Bounds on ground-state correlations in the ionic Hubbard model on the stub chain at n = 1

Spin-½ electrons move on an infinite one-dimensional lattice with sites A, B and C in each cell. Each cell's bonds, with the far end's cell offset in brackets, are of two types:
  α (backbone): A–B, B–A(1), with t = 1
  β (stubs): A–C, with t = 2
Coordination numbers are 3 for A, 2 for B, and 1 for C.

  H = −Σ_bonds t T_ij + Σ_sites [(U/2) q_i² + ε q_i],

with T_ij = Σ_σ (c†_iσ c_jσ + h.c.) and q_i = n_i − 1. Here U = 4; ε = −2 on A; ε = 2 on B and C. There is n = 1 electron per site, and e is the ground-state energy per site. What can be proved about ⟨q(A0)⟩ and ⟨q(A0)²⟩ and about other local means, in any ground state averaged over the translations and point symmetries of H? Sites are named by position, so B1 is site B of cell 1.

Bounds and proved ranges are rounded outwards (lower ends down, upper ends up). Percentages and ratios come from the printed numbers.

Averaging also over spin rotations changes none of the means bounded here. The state's expectation values (moments) have the given density, and obey four more kinds of constraint. Minimizing and maximizing a mean over all symmetric moments that do so is a semidefinite program, whose dual certifies the range.

Positivity: ⟨O†O⟩ ≥ 0 for every O on one bond, and for all linear combinations of the following. Operators are taken from windows: those of radius 0 to 3, counted in bonds, around the sites A0 B0 hold 2, 5, 8 and 11 sites. The largest supplies c_i; b_i. That of radius 1 supplies S_i; {n_i, n_i²}; c_i c_i; c†_i c_j; c_i c_j; q_i c_j; S_i c_j; c†_i c_j c_j; S_i S_j; S_i c_l; q_i c_l. Here a pair i, j is a bond; l is two bonds from i; b_iσ = (2n_i,−σ − 1)c_iσ; S is the spin. Adjoints and all spin components are included. These involve 747 moments and give e ≥ −1.24621.

Energy: a ground state lies below every trial state. Uncorrelated sites, filled at random so as to minimize just the on-site terms, have energy 0. A Hartree–Fock state (local spins up to 0.41, a net spin of 0.17 per site) gives e ≤ −1.17200. Matrix-product states of bond dimension 16 and 40 give e ≤ −1.24218 and −1.24219, the last with Sᶻ = 1/2 per cell. So the moments' energy is held below −1.24219.

Stationarity: ⟨[H, O]⟩ = 0 for every number-conserving O. A search among O of low degree gave 50 independent equations with no new moments, raising the bound to −1.24567. Of six simple examples, the three most violated without stationarity follow. We write P_ij = c†_i↑ c†_i↓ c_j↓ c_j↑ + h.c., X_ij = Σ_σ (c†_iσ c_jσ + h.c.)(n_i,−σ − ½), Y_ij = Σ_σ (c†_iσ c_jσ + h.c.)(n_i,−σ − n_j,−σ)², S_ij = ½ c†_i σ c_j + h.c. (σ being the Pauli matrices) and R_kij = c†_k↑ c†_k↓ (c_i↓ c_j↑ + c_j↓ c_i↑) + h.c.
O = Σ_σ c†_iσ c_jσ − h.c., with i = C0, j = A0, gives after merging equivalent terms
  −4⟨q(A0)⟩ + 4⟨q(C0)⟩ + 4⟨T(A0,C0)⟩ − 4⟨X(A0,C0)⟩ + 4⟨X(C0,A0)⟩ + 2⟨T(B0,C0)⟩ = 0.
From the best trial state's unrounded means these terms are about −1.549, −1.212, 6.195, −1.603, −1.428 and −0.403, which cancel to three decimals. Without stationarity, the moments found at the lowest and highest ⟨q(A0)⟩ make it 0.76 and −0.73.
O = Σ_σ c†_iσ c_jσ − h.c., with i = B1, j = A1, gives after merging equivalent terms
  −2⟨q(A1)⟩ + 2⟨q(B1)⟩ + 4⟨T(A1,B1)⟩ − 4⟨X(A1,B1)⟩ + 4⟨X(B1,A1)⟩ + 2⟨T(B1,C1)⟩ − ⟨T(A1,A2)⟩ + ⟨T(B0,B1)⟩ = 0.
From the best trial state's unrounded means these terms are about −0.77458, −0.16850, 2.20248, −0.56988, −0.25160, −0.40298, 0.03731 and −0.07228, with sum −0.00003. Without stationarity, the moments found at the lowest and highest ⟨q(A0)⟩ make it 0.32 and −0.24.
O = Σ_σ (n_i,−σ − ½) c†_iσ c_jσ − h.c., with i = A0, j = C0, gives after merging equivalent terms
  −2 + 4⟨q(A0)²⟩ − 2⟨q(A0) q(C0)⟩ + 8⟨S(A0)·S(C0)⟩ + 4⟨P(A0,C0)⟩ − 4⟨X(A0,C0)⟩ + 2⟨Y(A0,C0)⟩ − ⟨q(A0) T(B0,C0)⟩ + 4⟨S(A0)·S(B0,C0)⟩ + 2⟨R(A0,B0,C0)⟩ = 0.
From the best trial state's unrounded means these terms are about −2.0000, 1.8981, 0.7163, −2.7228, 0.8114, −1.6031, 2.8825, 0.2773, −0.5959 and 0.3362, which cancel to four decimals. Without stationarity, the moments found at the lowest and highest ⟨q(A0)⟩ make it −0.22 and 0.17.

Stability: the state is a ground state of H − μN for some chemical potential μ, so ⟨O†[H − μN, O]⟩ ≥ 0. This is imposed for linear combinations of one-site operators from the window of radius 1. Since μ is unknown, they have to conserve N. For Hermitian O it is the sum rule ⟨[O, [H, O]]⟩ ≥ 0:
  O = q(A0) gives 2⟨T(A0,B0)⟩ + 2⟨T(A0,C0)⟩ ≥ 0.

The table has the proved ranges as constraints are added, and then as some are weakened again.
constraints | ⟨q(A0)⟩ | ⟨q(A0)²⟩ | seconds
single bonds and energy | −0.2500 to 0.8156 | 0.0728 to 0.8386 | 0.1
positivity and energy | 0.3339 to 0.4335 | 0.4296 to 0.5113 | 3
+ stationarity | 0.3818 to 0.3916 | 0.4692 to 0.4806 | 3
+ stability | 0.3818 to 0.3916 | 0.4692 to 0.4806 | 3
all four, with the mean-field ceiling −1.17200 | 0.3472 to 0.4366 | 0.4352 to 0.5279 | 3
no energy ceiling | −0.4994 to 0.7132 | 0.0000 to 1.0000 | 2
no energy ceiling and no stability | −0.8999 to 0.7132 | 0.0000 to 1.0000 | 2
For ⟨q(A0)⟩, stationarity narrows the range by 90%. With no ceiling it is 124 times as wide, and there stability cuts 25% of the range. For ⟨q(A0)²⟩, stationarity narrows the range by 86%. With no ceiling it is 88 times as wide.

With all constraints, the proved ranges are these, beside uncertified values.
mean | bonds apart | proved range | best trial state | mean field
⟨q(A0)⟩ | 0 | 0.3818 to 0.3916 | 0.3873 | 0.4383
⟨q(C0)⟩ | 0 | −0.319 to −0.279 | −0.303 | −0.341
⟨q(B0)⟩ | 0 | −0.110 to −0.067 | −0.084 | −0.097
⟨q(A0)²⟩ | 0 | 0.4692 to 0.4806 | 0.4745 | 0.5790
⟨q(C0)²⟩ | 0 | 0.373 to 0.408 | 0.394 | 0.492
⟨q(B0)²⟩ | 0 | 0.126 to 0.167 | 0.143 | 0.168
⟨T(A0,B0)⟩ | 1 | 0.520 to 0.598 | 0.551 | 0.584
⟨T(A0,C0)⟩ | 1 | 1.504 to 1.576 | 1.549 | 1.537
⟨T(B0,B1)⟩ | 2 | −0.204 to 0.094 | −0.072 | −0.083
⟨S(A0)·S(B0)⟩ | 1 | −0.092 to −0.046 | −0.074 | −0.070
⟨S(A0)·S(C0)⟩ | 1 | −0.350 to −0.326 | −0.340 | −0.237
⟨S(B0)·S(C0)⟩ | 2 | 0.012 to 0.091 | 0.075 | 0.076
⟨q(A0) q(B0)⟩ | 1 | −0.090 to −0.059 | −0.071 | −0.086
⟨q(A0) q(C0)⟩ | 1 | −0.372 to −0.339 | −0.358 | −0.448
⟨q(A0) q(A1)⟩ | 2 | 0.110 to 0.186 | 0.149 | 0.192
⟨q(B0) q(B1)⟩ | 2 | −0.026 to 0.040 | 0.003 | 0.005

The sign of the spin correlation is antiferromagnetic for ⟨S(A0)·S(B0)⟩ and ⟨S(A0)·S(C0)⟩, and ferromagnetic for ⟨S(B0)·S(C0)⟩. The ranges prove, for instance, ⟨q(A0)⟩ > ⟨q(C0)⟩, ⟨q(A0)⟩ > ⟨q(B0)⟩, ⟨q(B0)⟩ > ⟨q(C0)⟩ and ⟨q(A0)²⟩ > ⟨q(C0)²⟩. They exclude the mean-field value of 8 of these means. The energy itself is known to 0.28% of the 1.24219 gained over the uncorrelated sites: −1.24567 ≤ e ≤ −1.24219.